Density-matrix bounds for phosphorus trifluoride (PF₃) as the P–F1 bond stretches, (6e, 6o)

The model geometry is C3v, with these bond lengths in Å: each P–F 1.60. Angle: F1–P–F2 97°. From there P–F1 is set to r = 1.4, 1.6, 1.9, 2.3, 2.7, 3.2 and 4 Å, the pieces moving rigidly. At each point H is the Coulomb Hamiltonian of 6 electrons in the 6 natural orbitals of a ¹A′ CASSCF/cc-pVDZ solution, with 18 inner orbitals (12 a′, 6 a″) kept full. This finite model is defined by its integrals in double precision, and its lower bounds say nothing about the continuum.

Orbitals at 1.6 Å (Cs labels; main atomic weights; outer means beyond the valence shells):
1 (a′): σ(P–F); F 2p 66%, P 3p 26%
2 (a′): σ(P–F1); F1 2p 52%, F2/F3 2p 27%
3 (a″): σ(P–F2, P–F3); F2/F3 2p 78%, P 3p 14%
4 (a′): σ*(P–F); P 3p 37%, F 2p 22%, P 3s 19%, non-valence 15%
5 (a′), 6 (a″): partly outer

E(r) is H's lowest singlet eigenvalue, in millihartree (mEh) from −639.139 hartree. The correlation energy will mean its depth below the restricted Hartree–Fock solution of H that is reached from Φ, the closed-shell determinant of these orbitals with most weight in that state. How do the lower bounds hold up along this path, and do MP2 or coupled cluster fall below them?

Energy bounds are rounded outwards (lower ones down, upper ones up), and MP2, CCSD and CCSD(T) energies towards E. The bounds' gaps, and the percentages that follow, come from the printed numbers, and are rounded up where marked ≤.

⟨H⟩ is linear in the one- and two-electron density matrices (the moments), so its minimum under conditions that every state obeys is a lower bound, here certified in interval arithmetic. The minimizing moments are called the optimum. With annihilators a, occupations n = a†a and their total N, ⟨B†B⟩ ≥ 0 for any linear combination B of monomials aa (D), a†a† (Q) or a†a (G). For aaa (T1) or a†aa (T2), the three-electron terms cancel in ⟨B†B + BB†⟩ ≥ 0. The moments are spin-invariant, and obey the sum rules ⟨X(N − 6)⟩ = ⟨XS_z⟩ = 0 for X = 1 or a†a.

Full CI gives the trial state Ψ (¹A′), which is numerically exact, so the gaps below are the lower bounds' own slack.
r | natural occupations | weight of Φ | correlation energy | E ≤
1.4 Å | 1.99 1.98 1.98 0.02 0.01 0.01 | 0.98 | 53.0 | −16.488
1.6 Å | 1.98 1.98 1.98 0.02 0.01 0.01 | 0.97 | 59.1 | −58.990
1.9 Å | 1.98 1.98 1.96 0.04 0.02 0.02 | 0.96 | 70.1 | −29.427
2.3 Å | 1.98 1.98 1.86 0.14 0.02 0.02 | 0.91 | 93.6 | 33.949
2.7 Å | 1.98 1.98 1.62 0.38 0.02 0.02 | 0.79 | 138 | 72.599
3.2 Å | 1.98 1.98 1.30 0.70 0.02 0.01 | 0.64 | 199 | 89.065
4 Å | 1.98 1.98 1.08 0.92 0.02 0.01 | 0.53 | 259 | 93.413

Lower bounds, with each gap as a share of the correlation energy:
r | DQ | DQG | DQG+T1 | DQG+T1+T2
1.4 Å | −43.5 (51%) | −16.666 (0.34%) | −16.508 (0.038%) | −16.489 (≤ 0.0019%)
1.6 Å | −92.1 (56%) | −59.248 (0.44%) | −59.023 (0.056%) | −58.992 (≤ 0.0034%)
1.9 Å | −65.0 (51%) | −29.785 (0.51%) | −29.489 (0.088%) | −29.429 (≤ 0.0029%)
2.3 Å | 1.9 (34%) | 33.465 (0.52%) | 33.836 (0.12%) | 33.947 (≤ 0.0022%)
2.7 Å | 41.0 (23%) | 72.066 (0.39%) | 72.447 (0.11%) | 72.596 (0.0022%)
3.2 Å | 55.8 (17%) | 88.621 (0.22%) | 88.925 (0.070%) | 89.062 (0.0015%)
4 Å | 57.9 (14%) | 93.058 (0.14%) | 93.335 (0.030%) | 93.411 (≤ 0.00078%)
mean seconds | 0.05 | 0.1 | 0.2 | 0.7

Next is the DQG optimum, uncertified. An eigenvalue is the least value of a condition's mean square over B with coefficients of norm 1 (– if above −10⁻⁵).
r | DQG gap | largest difference from Ψ's occupations | T1 eigenvalue | T2 eigenvalue | gap closed by T1
1.4 Å | 0.178 | 0.0002 | −0.00022 | −0.00042 | 89%
1.6 Å | 0.258 | 0.0005 | −0.00033 | −0.00061 | 87%
1.9 Å | 0.358 | 0.0005 | −0.00056 | −0.00099 | 83%
2.3 Å | 0.484 | 0.0007 | −0.00077 | −0.0012 | 77%
2.7 Å | 0.533 | 0.0007 | −0.0011 | −0.0017 | 71%
3.2 Å | 0.444 | 0.0014 | −0.0013 | −0.0028 | 68%
4 Å | 0.355 | 0.0007 | −0.0017 | −0.0034 | 78%

At 1.6 Å, Ψ has the leading weights |222000⟩ 0.975, |112110⟩ 0.0039, |121101⟩ 0.0039 (digits are occupations of that point's natural orbitals, in order). The DQG optimum violates T1, for example on orbitals 2 [σ(P–F1)], 3 [σ(P–F2, P–F3)], 4 [σ*(P–F)] and 5, 6 [partly outer]. Take B₁ = a₆↑a₅↑a₃↓ and B₂ = a₅↑a₄↑a₂↓ (braces are anticommutators).
rounded mean of | Ψ | DQG
{B₁†, B₁} = n₃↓n₅↑n₆↑ + (1−n₃↓)(1−n₅↑)(1−n₆↑) = 1 − n₃↓ − n₅↑ − n₆↑ + n₃↓n₅↑ + n₃↓n₆↑ + n₅↑n₆↑ | 0.00369 | 0.00345
{B₂†, B₂} = n₂↓n₄↑n₅↑ + (1−n₂↓)(1−n₄↑)(1−n₅↑) | 0.00120 | 0.00096
{B₁†, B₂} = −[n₅↑ + (1−n₅↑)]a†₃↓a†₆↑a₄↑a₂↓ = −a†₃↓a†₆↑a₄↑a₂↓ | 0.00209 | 0.00193
In the last column the cross term's size exceeds the Cauchy–Schwarz limit √(0.00345×0.00096) = 0.00182. For B = B₁ − 2B₂, ⟨B†B + BB†⟩ = 0.00345 + 4×0.00096 − 4×0.00193 = −0.00043, against 0.00013 in Ψ. Alone, this 2×2 block gives E ≥ −59.246, closing 0.8% of the gap.

That optimum also violates T2, for example on orbitals 1 [σ(P–F)], 2 [σ(P–F1)] and 3 [σ(P–F2, P–F3)]. Take B₁ = a†₃↓a₃↑a₂↑ and B₂ = a†₂↓a₂↑a₁↑.
rounded mean of | Ψ | DQG
{B₁†, B₁} = n₂↑n₃↑(1−n₃↓) + (1−n₂↑)(1−n₃↑)n₃↓ = n₃↓ + n₂↑n₃↑ − n₂↑n₃↓ − n₃↑n₃↓ | 0.002541 | 0.002298
{B₂†, B₂} = n₁↑n₂↑(1−n₂↓) + (1−n₁↑)(1−n₂↑)n₂↓ | 0.001458 | 0.001301
{B₁†, B₂} = −[n₂↑ + (1−n₂↑)]a†₂↓a†₃↑a₃↓a₁↑ = −a†₂↓a†₃↑a₃↓a₁↑ | 0.001912 | 0.001782
In the last column the cross term's size exceeds the Cauchy–Schwarz limit √(0.002298×0.001301) = 0.001729. For B = 2B₁ − 3B₂, ⟨B†B + BB†⟩ = 4×0.002298 + 9×0.001301 − 12×0.001782 = −0.000483, against 0.000342 in Ψ. Alone, this 2×2 block gains next to nothing.

At 2.7 Å, where the DQG gap is largest in mEh, Ψ has the leading weights |222000⟩ 0.794, |220200⟩ 0.189, |112011⟩ 0.0067. The DQG optimum violates T2, for example on orbitals 1, 2 [σ(P–F2, P–F3)], 5 [σ*(P–F2, P–F3)] and 6 [partly outer]. Take B₁ = a†₁↓a₅↑a₂↑ and B₂ = a†₂↓a₆↑a₂↑.
rounded mean of | Ψ | DQG
{B₁†, B₁} = (1−n₁↓)n₂↑n₅↑ + n₁↓(1−n₂↑)(1−n₅↑) = n₁↓ − n₁↓n₂↑ − n₁↓n₅↑ + n₂↑n₅↑ | 0.00489 | 0.00579
{B₂†, B₂} = n₂↑(1−n₂↓)n₆↑ + (1−n₂↑)n₂↓(1−n₆↑) | 0.00412 | 0.00320
{B₁†, B₂} = −[n₂↑ + (1−n₂↑)]a†₂↓a†₅↑a₆↑a₁↓ = −a†₂↓a†₅↑a₆↑a₁↓ | −0.00442 | −0.00467
In the last column the cross term's size exceeds the Cauchy–Schwarz limit √(0.00579×0.00320) = 0.00430. For B = 2B₁ + 3B₂, ⟨B†B + BB†⟩ = 4×0.00579 + 9×0.00320 − 12×0.00467 = −0.00408, against 0.00360 in Ψ. Alone, this 2×2 block gives E ≥ 72.088, closing 4.1% of the gap.

That optimum also violates T1, for example on orbitals 1 [σ(P–F2, P–F3)], 3 [σ(P–F1)] and 4 [σ*(P–F1)]. Take B₁ = a₃↑a₁↓a₁↑ and B₂ = a₄↓a₄↑a₃↑.
rounded mean of | Ψ | DQG
{B₁†, B₁} = n₁↑n₁↓n₃↑ + (1−n₁↑)(1−n₁↓)(1−n₃↑) = 1 − n₁↑ − n₁↓ − n₃↑ + n₁↑n₁↓ + n₁↑n₃↑ + n₁↓n₃↑ | 0.7983 | 0.7972
{B₂†, B₂} = n₃↑n₄↑n₄↓ + (1−n₃↑)(1−n₄↑)(1−n₄↓) | 0.0000 | 0.0000
{B₁†, B₂} = [n₃↑ + (1−n₃↑)]a†₁↑a†₁↓a₄↓a₄↑ = a†₁↑a†₁↓a₄↓a₄↑ | −0.0012 | −0.0190
For B = B₁ + 27B₂, the last column gives ⟨B†B + BB†⟩ = 0.7972 + 729×0.0000 − 54×0.0190 = −0.2288, against 0.7335 in Ψ. Alone, this 2×2 block gives E ≥ 72.080, closing 2.6% of the gap.

At 4 Å, Ψ has the leading weights |222000⟩ 0.529, |220200⟩ 0.454, |112011⟩ 0.0044. The DQG optimum violates T1, for example on orbitals 1 [σ(P–F2, P–F3)], 3 [σ(P–F1)], 4 [σ*(P–F1)] and 5 [σ*(P–F2, P–F3)]. Take B₁ = a₅↑a₄↓a₄↑ and B₂ = a₄↑a₃↑a₁↓.
rounded mean of | Ψ | DQG
{B₁†, B₁} = n₄↑n₄↓n₅↑ + (1−n₄↑)(1−n₄↓)(1−n₅↑) = 1 − n₄↑ − n₄↓ − n₅↑ + n₄↑n₄↓ + n₄↑n₅↑ + n₄↓n₅↑ | 0.5374 | 0.5332
{B₂†, B₂} = n₁↓n₃↑n₄↑ + (1−n₁↓)(1−n₃↑)(1−n₄↑) | 0.0001 | −0.0001
{B₁†, B₂} = [n₄↑ + (1−n₄↑)]a†₄↓a†₅↑a₃↑a₁↓ = a†₄↓a†₅↑a₃↑a₁↓ | −0.0044 | −0.0154
The last column's −0.0001 for B₂ is already impossible, and the cross term makes it worse. For B = B₁ + 21B₂, ⟨B†B + BB†⟩ = 0.5332 − 441×0.0001 − 42×0.0154 = −0.1577, against 0.3967 in Ψ. Alone, this 2×2 block, the better of two tried, gives E ≥ 93.082, closing 6.8% of the gap.

MP2, CCSD (iterated from the CISD amplitudes) and CCSD(T) are floating-point values for the same H, on the restricted Hartree–Fock solution that Φ relaxes to. A value below a lower bound is marked with the first rung that shows it. A ? means that the printed bounds do not decide. Unmarked values lie above E.
r | HOMO–LUMO gap (hartree) | MP2 | CCSD | CCSD(T)
1.4 Å | 1.57 | −1.5 | −16.473 | −16.487
1.6 Å | 1.49 | −41.4 | −58.970 | −58.990 ?
1.9 Å | 1.04 | −6.9 | −29.403 | −29.433 < DQG+T1+T2
2.3 Å | 0.61 | 68.0 | 33.959 | 33.911 < DQG+T1+T2
2.7 Å | 0.38 | 128.0 | 72.555 < DQG+T1+T2 | 72.493 < DQG+T1+T2
3.2 Å | 0.25 | 163.2 | 89.005 < DQG+T1+T2 | 88.867 < DQG+T1
4 Å | 0.16 | 144.9 | 93.381 < DQG+T1+T2 | 93.08 < DQG+T1
CCSD(T) is below this H's exact energy at 1.9 Å, 2.3 Å, 2.7 Å, 3.2 Å and 4 Å, at 4 Å by at least 93.411 − 93.08 = 0.331 mEh (0.13% of the correlation energy). CCSD is below this H's exact energy at 2.7 Å, 3.2 Å and 4 Å, at 3.2 Å by at least 89.062 − 89.005 = 0.057 mEh (0.029% of the correlation energy).

One point's lower bound and another's upper bound enclose E(4 Å) − E(1.6 Å), which the trial energies put at 152.403.
conditions | at least | at most | width over that
DQG | 93.058 − (−58.990) = 152.048 | 93.413 − (−59.248) = 152.661 | 0.40%
DQG+T1 | 93.335 − (−58.990) = 152.325 | 93.413 − (−59.023) = 152.436 | 0.073%
DQG+T1+T2 | 93.411 − (−58.990) = 152.401 | 93.413 − (−58.992) = 152.405 | 0.0026%
DQG proves that 1.6 Å is the lowest of these points in this orbital space, whereas DQ cannot rule out 1.9 Å.